Size consistency of a 2-RDM bound: one Si–H σ bond and one Si–Si π bond of disilene, far from a copy

A. Disilene (H₄Si₂, SMILES [SiH2]=[SiH2], with its heavy atoms numbered from the left). Bond lengths in Å: Si1–Si2 2.20; Si2–H6 1.47. We keep 4 electrons in 4 atom-centred combinations of RHF/6-31G* orbitals, and freeze the other 28. They are 1 = sp(Si2→H6), 2 = s(H6), 3 = sp(Si1), 4 = sp(Si2).

B is a copy of A, with orbitals 5, 6, 7 and 8.

H = Σ h_pq E_pq + ½ Σ (pq|rs)(E_pq E_rs − δ_qr E_ps), where E_pq = a_p†a_q + b_p†b_q, and a and b annihilate up and down electrons. Our bounds are for this finite model, defined by these rounded integrals, with h_pq = h_qp, (pq|rs) = (qp|rs) = (rs|pq) and all others zero. All energies are in millihartree.
h11 = −1203, h22 = −1330, h33 = −879, h44 = −1125, h55 = −1203, h66 = −1330, h77 = −879, h88 = −1125, h12 = −328, h13 = 15, h14 = −62, h23 = 20, h24 = 7, h34 = 71, h56 = −328, h57 = 15, h58 = −62, h67 = 20, h68 = 7, h78 = 71
(11|11) = 472, (11|22) = 395, (11|33) = 201, (11|44) = 357, (22|22) = 796, (22|33) = 163, (22|44) = 269, (33|33) = 387, (33|44) = 208, (44|44) = 387, (55|55) = 472, (55|66) = 395, (55|77) = 201, (55|88) = 357, (66|66) = 796, (66|77) = 163, (66|88) = 269, (77|77) = 387, (77|88) = 208, (88|88) = 387
(12|12) = 14, (13|13) = 4, (14|14) = 37, (23|23) = 1, (24|24) = 4, (34|34) = 5, (56|56) = 14, (57|57) = 4, (58|58) = 37, (67|67) = 1, (68|68) = 4, (78|78) = 5
(11|12) = 21, (11|13) = −10, (11|14) = 16, (11|23) = −2, (11|24) = −4, (11|34) = 5, (22|12) = 14, (22|13) = −11, (22|14) = 12, (22|23) = 3, (22|24) = −19, (22|34) = 4, (33|12) = −4, (33|13) = −4, (33|14) = −8, (33|23) = 1, (33|24) = 3, (33|34) = −1, (44|12) = −3, (44|13) = 2, (44|14) = 17, (44|23) = −3, (44|24) = 3, (44|34) = −1, (55|56) = 21, (55|57) = −10, (55|58) = 16, (55|67) = −2, (55|68) = −4, (55|78) = 5, (66|56) = 14, (66|57) = −11, (66|58) = 12, (66|67) = 3, (66|68) = −19, (66|78) = 4, (77|56) = −4, (77|57) = −4, (77|58) = −8, (77|67) = 1, (77|68) = 3, (77|78) = −1, (88|56) = −3, (88|57) = 2, (88|58) = 17, (88|67) = −3, (88|68) = 3, (88|78) = −1
(12|13) = −3, (12|14) = 2, (12|24) = −2, (12|34) = 1, (13|14) = 2, (13|23) = −1, (13|24) = 2, (13|34) = −1, (14|23) = 1, (14|24) = −2, (14|34) = 1, (24|34) = −1, (56|57) = −3, (56|58) = 2, (56|68) = −2, (56|78) = 1, (57|58) = 2, (57|67) = −1, (57|68) = 2, (57|78) = −1, (58|67) = 1, (58|68) = −2, (58|78) = 1, (68|78) = −1

A and B are so far apart that they don't interact, but we treat them as one system, with one electron removed, so N = 7. Does the error of a lower bound add over the two, and how cheaply can we bound the energy E of the lowest doublet to within 1, using no density matrix that covers a whole molecule? The variational 2-RDM (two-electron reduced density matrix) lower bound, or bootstrap, is a semidefinite program. Its unknowns are the one- and two-body moments (expectation values), and it minimizes ⟨H⟩ under conditions that the true state meets. The moments that it finds, the minimizer, need not be those of any state. They can be taken real, and averaged over spin rotations, the changes of orbitals' signs that leave H unchanged and a common phase of A's orbitals. For an open shell, averaging over rotations makes the program smaller but the bound weaker. We start with the sum rules ⟨N⟩ = 7, ⟨E_pq N⟩ = 7⟨E_pq⟩ and ⟨S²⟩ = ¾, and with ⟨O†O⟩ ≥ 0 for every O that removes two electrons (the P condition), adds two (Q) or moves one (G). At each step we try further conditions, going on to larger ones, up to a limit, if none gains much. We shortlist them by their results, and from that list keep the cheapest that meets the target, or else the cheapest that gains at least half as much as the best.

For orbital 1, say, α1 = a1†a1, β1 = b1†b1, α1′ = 1 − α1, n1 = E11, m1 = 2 − n1, q1 = n1 − 1, S1 is its spin, and s1 projects on single occupation. A configuration lists the number of electrons in each orbital. The upper bound comes from a trial state, here an equal mixture of the two degenerate lowest doublet eigenvectors, at −6816.59. Its main configurations, with their weights rounded down, are 11111110 6.6%, 11101111 6.6%, 11111101 6.0%, 11011111 6.0%, 02111110 2.8%, 11100211 2.8%. Numbers are computed in floating point unless they are called proved. Proved bounds are rounded outwards. Unproved energies and gains can be off by 1 in their last digit, as we round them so that they add up. Working uses the printed numbers, an expectation value given without working uses the unrounded moments, and a 0 may be a small number rounded.

The best way to share the electrons is A with 3 electrons and spin ½, at −3248.19, and B with 4 electrons and spin 0, at −3568.40, or the reverse. On each alone, P, Q and G leave gaps of 0.47 and 0.82, which add up to 1.29. H has no terms that link A and B, so equally good minimizers can differ in the moments that do, and a difference or violation there may cost no energy.

Step 1. P, Q and G give −6860.86, which leaves a gap of 44.27. We show a few of the moments, rounded, in units of 10⁻³. We mostly pick ones that differ a lot from the trial state's, or that a test below depends on.
moment | meaning | trial state | minimizer
s3 | sp(Si1) of A singly occupied | 639 | 717
s7 | sp(Si1) of B singly occupied | 639 | 717
q3q4 | excess electrons in sp(Si1) of A times excess electrons in sp(Si2) of A | −129 | −176
S4·S7 | spin correlation of sp(Si2) of A and sp(Si1) of B | 0 | −36
S4·S8 | spin correlation of sp(Si2) of A and sp(Si2) of B | 0 | −37
E41 | an electron from sp(Si2→H6) of A to sp(Si2) of A | 71 | 84
E87n8 | an electron from sp(Si1) of B to sp(Si2) of B, times electrons in sp(Si2) of B | −223 | −159
Against the trial state, the minimizer changes the terms of H that move no electrons by −82.0. Among the others, it saves most on moving an electron from sp(Si2→H6) of A to sp(Si2) of A (−2.0), then an electron from sp(Si2→H6) of B to sp(Si2) of B (−2.0).

From the trial state to the minimizer, A's mean number of electrons goes 3.5000 → 3.5000, its variance 0.2500 → 0.0041 and its squared spin 0.3750 → 0.5266. A's energy changes by −22.137, and B's by −22.137.

At each step we separately build a bound on each molecule's own energy, and may reserve a numbered test for one of them, even if other kinds of test promise more. To find the other numbered tests, we scan thousands of simple inequalities at the minimizer, and pick a few that it breaks, favouring short ones with a large estimated gain. For contrast, we sometimes add one that it meets.

(1) X = −q1 − q2 − q3 − q4, or 4 less the electrons in molecule A, takes integer values, so X² ≥ X.
⟨X⟩ = ⟨−q1 − q2 − q3 − q4⟩ = −(−70) − 47 − (−221) − (−256) = 500
⟨X²⟩ = ⟨4 − s1 − s2 − s3 − s4 + 2 q1q2 + 2 q1q3 + 2 q1q4 + 2 q2q3 + 2 q2q4 + 2 q3q4⟩ = 4000 − 589 − 600 − 717 − 667 + 2(−392) + 2(30) + 2(−17) + 2(−20) + 2(−12) + 2(−176) = 253
⟨½X(X − 1)⟩ = ½(253) − ½(500) = −123.5, which is impossible. The trial state gives 0.

Erdahl's T1 condition is ⟨O†O + OO†⟩ ≥ 0 for any sum O of products of three annihilators. The three-body terms cancel.
(2) This tests the amplitude for moving an electron from sp(Si1) of B to sp(Si2) of B with the T1 operators u = a7b7a8, v = a7a8b8 and w = a5a7b7, writing (u,v) for ⟨u†v + vu†⟩.
(u,u) = ⟨α7β7α8 + α7′β7′α8′⟩ = ⟨½ − ½ s7 + ½ q7q8⟩ = 500 − ½(717) + ½(−176) = 53.5
(v,v) = ⟨α7α8β8 + α7′α8′β8′⟩ = ⟨½ − ½ s8 + ½ q7q8⟩ = 500 − ½(667) + ½(−176) = 78.5
(w,w) = ⟨α5α7β7 + α5′α7′β7′⟩ = ⟨½ − ½ s7 + ½ q5q7⟩ = 500 − ½(717) + ½(30) = 156.5
(u,v) = ⟨b8†b7 − b8†b7α7 − b8†b7α8⟩ = ⟨−½ E87n8 + ½ E87m7⟩ = −½(−159) + ½(−426) = −133.5
(u,w) = ⟨−a8†a5 + a8†a5α7 + a8†a5β7⟩ = ⟨½ E85q7⟩ = ½(22) = 11
(v,w) = ⟨−a8†b8†b7a5⟩ = ⟨−½ E85E87⟩ = −½(−23) = 11.5
For O = 6u + 5v − w, (O,O) = 36(53.5) + 25(78.5) + 156.5 + 60(−133.5) − 12(11) − 10(11.5) = −4212, which is impossible. The trial state gives 209.

(3) Let F be the part of H on molecule B.
Diagonalizing it for each number of electrons and spin that can occur there, and rounding down to eighths, shows that F is at least: (0, 0) 0, (1, ½) −1604.375, (2, 0) −2654.25, (2, 1) −2476.625, (3, ½) −3248.25, (3, 3/2) −2954.375, (4, 0) −3568.5, (4, 1) −3491, (4, 2) −3009, (5, ½) −3501.875, (5, 3/2) −3062.25, (6, 0) −3160.875, (6, 1) −2837.625, (7, ½) −2205.625, (8, 0) −790.
With X = n5 + n6 + n7 + n8 − 4, it follows that F ≥ L = −3568.5 − 320 X. This is a subsystem constraint.
As plain numbers, the minimizer has ⟨F⟩ = −3430.43 and ⟨X⟩ = −0.5, so ⟨F − L⟩ = −3430.43 + 3568.5 + 320(−0.5) = −21.93, which is impossible. The trial state gives 0.2.

T2 is like T1, but for products of a creator followed by two annihilators. Braces limit O to some orbitals. Three sets in braces give the orbitals for each of O's three factors. Doublet or quartet limits O to that spin. The Brillouin conditions are ⟨[H, E_pq]⟩ = 0, which holds in any eigenstate.
A condition's cost is its number of Lagrange multipliers: one for an equation or inequality, and r(r + 1)/2 for each spin block with r rows, which makes 6304 for P, Q and G. Its least eigenvalue is that of its matrix at the current minimizer, in the moments' units, with a row for each distinct product of operators. Its gain is the rise in the bound when we add it and solve again.
We usually include T1 or T2 on one whole molecule, drawn at random. To search for good orbitals for another condition, we estimate the gains of many choices, solve with up to three of the most promising, and list the best. Other candidates may just take the orbitals of a numbered test. In all we solve with 13 conditions, and list 10.
condition | cost | least eigenvalue | gain
(1) alone | 1 | – | 37.10
(3) alone | 1 | – | 21.93
Brillouin conditions | 28 | – | 0.00
T1 on {5,7,8} | 37 | −70 | 12.25
doublet T2 on {5,6}†{7,8}{5,7,8} | 136 | −4.4 | 0.11
T1 on {3,7}{4,8}{3,4,7,8} | 146 | −68 | 15.88
quartet T1 on {1,2,3,4,5,6} | 210 | −6.6 | 0.96
T1 on {1,2,3,4} | 220 | −74 | 22.00
(2) for every choice of orbitals | 336 | – | 16.44
T2 on {1,2,4} | 423 | −1.0 | 0.18
Nothing comes from the Brillouin conditions, since P, Q and G are the same in any orbitals, so that no rotation of the minimizer can lower its energy. We keep (1) alone, and the gap falls to 7.17.

Step 2. The unit is now 10⁻⁴.
moment | meaning | trial state | minimizer
q7q8 | excess electrons in sp(Si1) of B times excess electrons in sp(Si2) of B | −1290 | −994
S3·S8 | spin correlation of sp(Si1) of A and sp(Si2) of B | 0 | −103
S4·S8 | spin correlation of sp(Si2) of A and sp(Si2) of B | 0 | −110
E41² | a pair from sp(Si2→H6) of A to sp(Si2) of A | −71 | −186
E43n4 | an electron from sp(Si1) of A to sp(Si2) of A, times electrons in sp(Si2) of A | −2232 | −2033

A's mean number of electrons goes 3.5000 → 3.5000, its variance 0.2500 → 0.2500 and its squared spin 0.3750 → 0.4233. A's energy changes by −3.587, and B's by −3.587.

(4) This tests the amplitude for moving an electron from sp(Si1) of A to sp(Si2) of A with the T1 operators u = a3b3a4, v = a3a4b4 and w = a1b1a3.
(u,u) = ⟨α3β3α4 + α3′β3′α4′⟩ = ⟨½ − ½ s3 + ½ q3q4⟩ = 5000 − ½(6624) + ½(−994) = 1191
(v,v) = ⟨α3α4β4 + α3′α4′β4′⟩ = ⟨½ − ½ s4 + ½ q3q4⟩ = 5000 − ½(6415) + ½(−994) = 1295.5
(w,w) = ⟨α1β1α3 + α1′β1′α3′⟩ = ⟨½ − ½ s1 + ½ q1q3⟩ = 5000 − ½(5899) + ½(137) = 2119
(u,v) = ⟨b4†b3 − b4†b3α3 − b4†b3α4⟩ = ⟨−½ E43n4 + ½ E43m3⟩ = −½(−2033) + ½(−4680) = −1323.5
(u,w) = ⟨−a4†b3†b1a1⟩ = ⟨−½ E31E41⟩ = −½(32) = −16
(v,w) = ⟨a4†b4†b1a1⟩ = ⟨½ E41²⟩ = ½(−186) = −93
For O = 14u + 13v + w, (O,O) = 196(1191) + 169(1295.5) + 2119 + 364(−1323.5) + 28(−16) + 26(−93) = −30125.5, which is impossible. The trial state gives 4733.

(5) Let F be the part of H on molecule B.
Diagonalizing it for each number of electrons and spin that can occur there shows that F is at least: (0, 0) 0, (1, ½) −1604.375, (2, 0) −2654.25, (2, 1) −2476.625, (3, ½) −3248.25, (3, 3/2) −2954.375, (4, 0) −3568.5, (4, 1) −3491, (4, 2) −3009, (5, ½) −3501.875, (5, 3/2) −3062.25, (6, 0) −3160.875, (6, 1) −2837.625, (7, ½) −2205.625, (8, 0) −790.
With X = n5 + n6 + n7 + n8 − 3 and T = S5 + S6 + S7 + S8, it follows that F ≥ L = −3277.5 − 456 X + 164 X² + 39 T².
As plain numbers, the minimizer has ⟨F⟩ = −3411.88, ⟨X⟩ = 0.5, ⟨X²⟩ = 0.5 and ⟨T²⟩ = 0.4233, so ⟨F − L⟩ = −3411.88 + 3277.5 + 456(0.5) − 164(0.5) − 39(0.4233) ≈ −4.89, which is impossible. The trial state gives 0.58.

We solve with 11 conditions, and list 7.
condition | cost | least eigenvalue | gain
(5) alone | 1 | – | 1.32
(4) alone | 1 | – | 0.33
(4) with any coefficients | 6 | −84 | 0.33
T2 on {3,4} | 39 | −79 | 0.46
quartet T1 on {1,2,3,4,5,7} | 210 | −32 | 0.31
T1 on {5,6,7,8} | 220 | −100 | 2.81
doublet T2 on {1,3,4} | 378 | −102 | 0.99
We keep T1 on {5,6,7,8}, and the gap falls to 4.36.

Step 3.
moment | meaning | trial state | minimizer
q3q4 | excess electrons in sp(Si1) of A times excess electrons in sp(Si2) of A | −1290 | −888
S1·S4 | spin correlation of sp(Si2→H6) of A and sp(Si2) of A | 92 | 218
S2·S4 | spin correlation of s(H6) of A and sp(Si2) of A | −147 | −286
E87 | an electron from sp(Si1) of B to sp(Si2) of B | −6856 | −7016
E43n4 | an electron from sp(Si1) of A to sp(Si2) of A, times electrons in sp(Si2) of A | −2232 | −1861

A's mean number of electrons goes 3.5000 → 3.4588, its variance 0.2500 → 0.2483 and its squared spin 0.3750 → 0.4554. A's energy changes by +9.57, and B's by −13.93.

(6) This tests the amplitude for moving an electron from sp(Si1) of A to sp(Si2) of A with the T1 operators u = a3b3a4 and v = a3a4b4.
(u,u) = ⟨α3β3α4 + α3′β3′α4′⟩ = ⟨½ − ½ s3 + ½ q3q4⟩ = 5000 − ½(6533) + ½(−888) = 1289.5
(v,v) = ⟨α3α4β4 + α3′α4′β4′⟩ = ⟨½ − ½ s4 + ½ q3q4⟩ = 5000 − ½(6307) + ½(−888) = 1402.5
(u,v) = ⟨b4†b3 − b4†b3α3 − b4†b3α4⟩ = ⟨−½ E43n4 + ½ E43m3⟩ = −½(−1861) + ½(−4710) = −1424.5
For O = u + v, (O,O) = 1289.5 + 1402.5 + 2(−1424.5) = −157, which is impossible. The trial state gives 20.3.

(7) Let F be the part of H on molecule A.
Diagonalizing it for each number of electrons and spin that can occur there shows that F is at least: (0, 0) 0, (1, ½) −1604.375, (2, 0) −2654.25, (2, 1) −2476.625, (3, ½) −3248.25, (3, 3/2) −2954.375, (4, 0) −3568.5, (4, 1) −3491, (4, 2) −3009, (5, ½) −3501.875, (5, 3/2) −3062.25, (6, 0) −3160.875, (6, 1) −2837.625, (7, ½) −2205.625, (8, 0) −790.
With X = n1 + n2 + n3 + n4 − 3 and T = S1 + S2 + S3 + S4, it follows that F ≥ L = −3277.5 − 456 X + 164 X² + 39 T².
As plain numbers, the minimizer has ⟨F⟩ = −3398.73, ⟨X⟩ = 0.4588, ⟨X²⟩ = 0.4588 and ⟨T²⟩ = 0.4554, so ⟨F − L⟩ = −3398.73 + 3277.5 + 456(0.4588) − 164(0.4588) − 39(0.4554) ≈ −5.02, which is impossible. The trial state gives 0.58.

We can ask that a few orbitals have a positive reduced density matrix, with only the electron numbers and spins that the other orbitals can complete. Its higher moments are new unknowns, shared with any other condition on those orbitals. A density matrix has a row for each allowed state. Higher moments are chosen to make the least eigenvalue as large as possible, even where kept conditions share them.
We solve with 13 conditions, and list 10.
condition | cost | least eigenvalue | gain
(7) alone | 1 | – | 1.36
(5) alone | 1 | – | 0.05
(6) with any coefficients | 3 | −80 | 0.31
(6) for every choice of orbitals | 28 | – | 0.30
T1 on {1,3,4} | 37 | −83 | 0.36
T1 on {4}{2,3}{1,3,4} | 51 | −88 | 1.80
doublet T2 on {3,4}†{3,4}{1,3,4} | 136 | −92 | 0.79
quartet T1 on {1,2,3,4,5,7} | 210 | −32 | 0.32
density matrices of {1,3,4}, {2,3,4} and {3,4,8} | 315 | −14 | 1.68
T2 on {1,2,3,4} | 2380 | −153 | 2.68
The last addition has cut the gain of (5) from 1.32 to 0.05. We keep (7) alone, and the gap falls to 3.00.

Step 4.
moment | meaning | trial state | minimizer
S1·S4 | spin correlation of sp(Si2→H6) of A and sp(Si2) of A | 92 | 227
S2·S4 | spin correlation of s(H6) of A and sp(Si2) of A | −147 | −383
S3·S4 | spin correlation of sp(Si1) of A and sp(Si2) of A | −2848 | −3178
E43 | an electron from sp(Si1) of A to sp(Si2) of A | −6856 | −6990
E41² | a pair from sp(Si2→H6) of A to sp(Si2) of A | −71 | −216
Against the trial state, the minimizer changes the terms of H that move no electrons by −7.5. Among the others, it saves most on moving an electron from sp(Si1) of A to sp(Si2) of A (−2.0).

A's mean number of electrons goes 3.5000 → 3.5524, its variance 0.2500 → 0.2473 and its squared spin 0.3750 → 0.2946. A's energy changes by −19.02, and B's by +16.02.

(8) An odd number of electrons in molecule A leaves a net spin. With Y = q1 + q2 + q3 + q4 + 1 and T = S1 + S2 + S3 + S4, Y + 2Tz is odd, so its square is at least 1, and averaging over rotations gives 3Y² + 4T² ≥ 3.
⟨Y²⟩ = ⟨5 + 2 q1 + 2 q2 + 2 q3 + 2 q4 − s1 − s2 − s3 − s4 + 2 q1q2 + 2 q1q3 + 2 q1q4 + 2 q2q3 + 2 q2q4 + 2 q3q4⟩ = 5524
⟨T²⟩ = ⟨¾ s1 + ¾ s2 + ¾ s3 + ¾ s4 + 2 S1·S2 + 2 S1·S3 + 2 S1·S4 + 2 S2·S3 + 2 S2·S4 + 2 S3·S4⟩ = 2946
⟨3Y² + 4T² − 3⟩ = 3(5524) + 4(2946) − 30000 = −1644, which is impossible. The trial state gives 0.

We solve with 12 conditions, and list 8.
condition | cost | least eigenvalue | gain
(8) alone | 1 | – | 1.36
T1 on {1,2,4} | 37 | −42 | 0.31
quartet T1 on {1,2,3,4,8} | 55 | −85 | 0.75
T1 on {2,3}{1,2,4}{2,3,4} | 146 | −93 | 1.26
T1 on {1,2,3,4} | 220 | −96 | 1.54
doublet T2 on {2,3,4}†{3,4}{1,3,4} | 300 | −48 | 0.16
density matrices of {1,2,4}, {1,3,4} and {2,3,4} | 315 | −5.5 | 0.98
T2 on {1,2,3,4} | 2380 | −112 | 1.41
We keep (8) alone, and the gap falls to 1.64.

Step 5.
moment | meaning | trial state | minimizer
s4 | sp(Si2) of A singly occupied | 6148 | 7324
S3·S4 | spin correlation of sp(Si1) of A and sp(Si2) of A | −2848 | −4989
S7·S8 | spin correlation of sp(Si1) of B and sp(Si2) of B | −2848 | −793
E43 | an electron from sp(Si1) of A to sp(Si2) of A | −6856 | −7995
E85 | an electron from sp(Si2→H6) of B to sp(Si2) of B | 709 | 1020

A's mean number of electrons goes 3.5000 → 3.8741, its variance 0.2500 → 0.1101 and its squared spin 0.3750 → 0.0945. A's energy changes by −120.745, and B's by +119.107.

(9) W = 8 S1·S2 + 3 S1·S3 vanishes unless sp(Si2→H6) of A has an unpaired electron. If only orbital 2 has one too, W ≥ −6, and if only 3 has, W ≥ −9/4. If both have, W is 11/4 in the quartet and −25/4 or ¾ in the doublets. So W ≥ −(25/4) s1.
⟨(25/4) s1 + 8 S1·S2 + 3 S1·S3⟩ = (25/4)(6014) + 8(−4498) + 3(−233) = 904.5, so it holds. The trial state gives 1577.

(10) Let F be the part of H on molecule A.
Diagonalizing it for each number of electrons and spin that can occur there shows that F is at least: (0, 0) 0, (1, ½) −1604.375, (2, 0) −2654.25, (2, 1) −2476.625, (3, ½) −3248.25, (3, 3/2) −2954.375, (4, 0) −3568.5, (4, 1) −3491, (4, 2) −3009, (5, ½) −3501.875, (5, 3/2) −3062.25, (6, 0) −3160.875, (6, 1) −2837.625, (7, ½) −2205.625, (8, 0) −790.
With X = n1 + n2 + n3 + n4 − 4 and T = S1 + S2 + S3 + S4, it follows that F ≥ L = −3568.75 − 127 X + 165 X² + 38 T².
As plain numbers, the minimizer has ⟨F⟩ = −3529.04, ⟨X⟩ = −0.1259, ⟨X²⟩ = 0.1259 and ⟨T²⟩ = 0.0945, so ⟨F − L⟩ = −3529.04 + 3568.75 + 127(−0.1259) − 165(0.1259) − 38(0.0945) ≈ −0.64, which is impossible. The trial state gives 0.2. Mixing in 0.64/0.84 ≈ 76% of the trial state would repair it, so alone it can close at most that much of the gap.

We solve with 10 conditions, and list 7.
condition | cost | least eigenvalue | gain
(10) alone | 1 | – | 0.61
Brillouin conditions | 28 | – | 0.00
T2 on {7,8} | 39 | −3.1 | 0.00
density matrix of {1,2,3} | 105 | −1.0 | 0.00
T1 on {2,3}{1,3,4}{2,3,4} | 146 | −41 | 0.02
T1 on {1,2,3,4} | 220 | −43 | 0.18
doublet T2 on {3,4}†{2,3,4}{1,2,3,4} | 465 | −33 | 0.00
We keep (10) alone, and the gap falls to 1.03.

Step 6.
moment | meaning | trial state | minimizer
q4 | excess electrons in sp(Si2) of A | −2522 | −1322
S3·S4 | spin correlation of sp(Si1) of A and sp(Si2) of A | −2848 | −4227
S7·S8 | spin correlation of sp(Si1) of B and sp(Si2) of B | −2848 | −1542
E43 | an electron from sp(Si1) of A to sp(Si2) of A | −6856 | −7393
E85 | an electron from sp(Si2→H6) of B to sp(Si2) of B | 709 | 898

A's mean number of electrons goes 3.5000 → 3.7342, its variance 0.2500 → 0.1951 and its squared spin 0.3750 → 0.1993. A's energy changes by −75.28, and B's by +74.25.

We solve with 9 conditions, and list 6.
condition | cost | least eigenvalue | gain
Brillouin conditions | 28 | – | 0.00
quartet T1 on {1,2,3,4,5} | 55 | −39 | 0.00
T1 on {2,4}{1,3,4}{2,3,4} | 146 | −47 | 0.00
T1 on {1,2,3,4} | 220 | −55 | 0.00
density matrices of {5,6,8}, {5,7,8} and {6,7,8} | 315 | −4.1 | 0.37
T2 on {5,7,8} | 423 | −39 | 0.12
We keep the density matrices of {5,6,8}, {5,7,8} and {6,7,8}, and the gap falls to 0.66.

In place of our additions, the density matrices of {1,2,3,4} and {5,6,7,8} would treat each molecule exactly, cost 1888 and leave 0.00. Since H conserves A's number of electrons, we could also fix it with further sum rules, and take the least of the bounds for all possible numbers. For those nearest the trial state's, P, Q and G alone then give −6156.65 for 2, −6817.89 for 3, −6817.89 for 4 and −6156.65 for 5.

T2′ extends T2 by letting each of its two squares add its own single annihilators, on any of the same orbitals, to O.
Our six additions cost 539, and meet the target. Leaving out each addition in turn would lose 16.55, 0.92, 0.00, 1.80, 0.67 and 0.37. So (7), the costliest that the target can spare, could now be dropped, which would save 1 and leave a gap of 0.66. For comparison, P, Q and G would leave 11.07 with all of T1 at a cost of 15792, or 39.45 with all of T2′ at a cost of 164856.

For the member of the multiplet with Sz = S, which S₊ annihilates, instead of the average over rotations, P, Q and G alone would cost 18200 and leave an energy gap of 34.16.

For the conditions that we kept, the Lagrange multipliers write H as a constant plus terms with nonnegative expectation values (a sum-of-squares certificate, too long to print). Rounding them and the trial state, checking in exact arithmetic and rounding the result outwards proves −6817.26 ≤ E ≤ −6816.59.
Evaluating the certificate in the trial state shows where the remaining gap is, rounded so as to add up: 0.07 in P, 0.07 in G, 0.20 in T1 on {5,6,7,8}, 0.20 in (10) and 0.12 in the density matrices of {5,6,8}, {5,7,8} and {6,7,8}. The other conditions have under 0.01 each.